Kambe's coupling scheme for a Heisenberg magnet on a graph of seven sites and 13 bonds

Site i has spin sᵢ and spin vector Sᵢ (ħ = 1). Find the lowest eigenvalue E₀, and the fields h at which the magnetization jumps when −hΣᵢ Sᵢᶻ is added, for
  (a) H = S₁·S₂ + 2S₁·S₆ + 2S₁·S₇ + 2S₂·S₆ + 2S₂·S₇ + 2S₃·S₆ + 2S₃·S₇ + 4S₄·S₅ + 2S₄·S₆ + 2S₄·S₇ + 2S₅·S₆ + 2S₅·S₇ + 6S₆·S₇, with spin 1/2 on sites 1, 2, 3, 4 and 5; 5/2 on sites 6 and 7
  (b) H = S₁·S₂ + 3S₁·S₆ + 3S₁·S₇ + 3S₂·S₆ + 3S₂·S₇ + 3S₃·S₆ + 3S₃·S₇ + 5S₄·S₅ + 3S₄·S₆ + 3S₄·S₇ + 3S₅·S₆ + 3S₅·S₇ − S₆·S₇, with all spins 1/2
  (c) H = −S₁·S₂ + S₁·S₆ + S₁·S₇ + S₂·S₆ + S₂·S₇ + S₃·S₆ + S₃·S₇ + 5S₄·S₅ + S₄·S₆ + S₄·S₇ + S₅·S₆ + S₅·S₇ + 2S₆·S₇, with all spins 1/2
  (d) H = −S₁·S₂ + 3S₁·S₆ + 3S₁·S₇ + 3S₂·S₆ + 3S₂·S₇ + 3S₃·S₆ + 3S₃·S₇ + 5S₄·S₅ + 3S₄·S₆ + 3S₄·S₇ + 3S₅·S₆ + 3S₅·S₇ + 6S₆·S₇, with all spins 1/2

(a) Let A = S₁ + S₂, B = S₄ + S₅, C = S₃ + B, D = A + C, F = S₆ + S₇, S = D + F. Then
  H = S₁·S₂ + 4S₄·S₅ + 6S₆·S₇ + 2D·F = (1/2)A² + 2B² − D² + 2F² + S² − 225/4.
These squares commute, a group of spin p has the square p(p + 1), and only the triangle rule ties their spins. For each spin of each group, keep the least sum of the terms within it, with the spins of its two parts that reach it:
  For A, spin 0 gives 0; 1 gives 1
  For B, spin 0 gives 0; 1 gives 4
  For C, spin 1/2 from (1/2, 0) gives 0; 3/2 from (1/2, 1) gives 4
  For D, spin 1/2 from (0, 1/2) gives −3/4; 3/2 from (1, 1/2) gives 1 − 15/4 = −11/4; 5/2 from (1, 3/2) gives 1 + 4 − 35/4 = −15/4
  For F, spin 0 gives 0; 1 gives 4; 2 gives 12; 3 gives 24; 4 gives 40; 5 gives 60
  For S, spin 1/2 from (1/2, 0) gives −3/4 + 3/4 = 0; 3/2 from (3/2, 0) gives −11/4 + 15/4 = 1; 5/2 from (5/2, 0) gives −15/4 + 35/4 = 5; 7/2 from (5/2, 1) gives −15/4 + 4 + 63/4 = 16; 9/2 from (5/2, 2) gives −15/4 + 12 + 99/4 = 33; 11/2 from (5/2, 3) gives −15/4 + 24 + 143/4 = 56; 13/2 from (5/2, 4) gives −15/4 + 40 + 195/4 = 85; 15/2 from (5/2, 5) gives −15/4 + 60 + 255/4 = 120

So E₀ = −225/4, at total spin 1/2. Minimizing each square separately would give −257/4, 14% too low. The slopes of the lower convex hull of the last line are the fields: the magnetization jumps to 3/2 at h = 1, to 5/2 at h = 4, to 7/2 at h = 11, to 9/2 at h = 17, to 11/2 at h = 23, to 13/2 at h = 29 and to 15/2 at h = 35.

(b) With the same groups,
  H = S₁·S₂ + 5S₄·S₅ − S₆·S₇ + 3D·F = (1/2)A² + (5/2)B² − (3/2)D² − 2F² + (3/2)S² − 15/4.
The least partial sums are
  For A, spin 0 gives 0; 1 gives 1
  For B, spin 0 gives 0; 1 gives 5
  For C, spin 1/2 from (1/2, 0) gives 0; 3/2 from (1/2, 1) gives 5
  For D, spin 1/2 from (0, 1/2) gives −9/8; 3/2 from (1, 1/2) gives 1 − 45/8 = −37/8; 5/2 from (1, 3/2) gives 1 + 5 − 105/8 = −57/8
  For F, spin 0 gives 0; 1 gives −4
  For S, spin 1/2 from (3/2, 1) gives −37/8 − 4 + 9/8 = −15/2; 3/2 from (5/2, 1) gives −57/8 − 4 + 45/8 = −11/2; 5/2 from (5/2, 1) gives −57/8 − 4 + 105/8 = 2; 7/2 from (5/2, 1) gives −57/8 − 4 + 189/8 = 25/2

So E₀ = −15/2 − 15/4 = −45/4, at total spin 1/2. Minimizing each square separately would give −79/4, 76% too low. The magnetization jumps to 3/2 at h = 2, to 5/2 at h = 15/2 and to 7/2 at h = 21/2.

(c) With the same groups,
  H = −S₁·S₂ + 5S₄·S₅ + 2S₆·S₇ + D·F = −(1/2)A² + (5/2)B² − (1/2)D² + (1/2)F² + (1/2)S² − 9/2.
The least partial sums are
  For A, spin 0 gives 0; 1 gives −1
  For B, spin 0 gives 0; 1 gives 5
  For C, spin 1/2 from (1/2, 0) gives 0; 3/2 from (1/2, 1) gives 5
  For D, spin 1/2 from (1, 1/2) gives −1 − 3/8 = −11/8; 3/2 from (1, 1/2) gives −1 − 15/8 = −23/8; 5/2 from (1, 3/2) gives −1 + 5 − 35/8 = −3/8
  For F, spin 0 gives 0; 1 gives 1
  For S, spin 1/2 from (3/2, 1) gives −23/8 + 1 + 3/8 = −3/2; 3/2 from (3/2, 0) gives −23/8 + 15/8 = −1; 5/2 from (3/2, 1) gives −23/8 + 1 + 35/8 = 5/2; 7/2 from (5/2, 1) gives −3/8 + 1 + 63/8 = 17/2

So E₀ = −3/2 − 9/2 = −6, at total spin 1/2. Minimizing each square separately would give −19/2, 58% too low. The magnetization jumps to 3/2 at h = 1/2, to 5/2 at h = 7/2 and to 7/2 at h = 6.

(d) With the same groups,
  H = −S₁·S₂ + 5S₄·S₅ + 6S₆·S₇ + 3D·F = −(1/2)A² + (5/2)B² − (3/2)D² + (3/2)F² + (3/2)S² − 15/2.
The least partial sums are
  For A, spin 0 gives 0; 1 gives −1
  For B, spin 0 gives 0; 1 gives 5
  For C, spin 1/2 from (1/2, 0) gives 0; 3/2 from (1/2, 1) gives 5
  For D, spin 1/2 from (1, 1/2) gives −1 − 9/8 = −17/8; 3/2 from (1, 1/2) gives −1 − 45/8 = −53/8; 5/2 from (1, 3/2) gives −1 + 5 − 105/8 = −73/8
  For F, spin 0 gives 0; 1 gives 3
  For S, spin 1/2 from (3/2, 1) gives −53/8 + 3 + 9/8 = −5/2; 3/2 from (3/2, 0) gives −53/8 + 45/8 = −1; 5/2 from (5/2, 0) gives −73/8 + 105/8 = 4; 7/2 from (5/2, 1) gives −73/8 + 3 + 189/8 = 35/2

So E₀ = −5/2 − 15/2 = −10, at total spin 1/2. Minimizing each square separately would give −41/2, 105% too low. The magnetization jumps to 3/2 at h = 3/2, to 5/2 at h = 5 and to 7/2 at h = 27/2.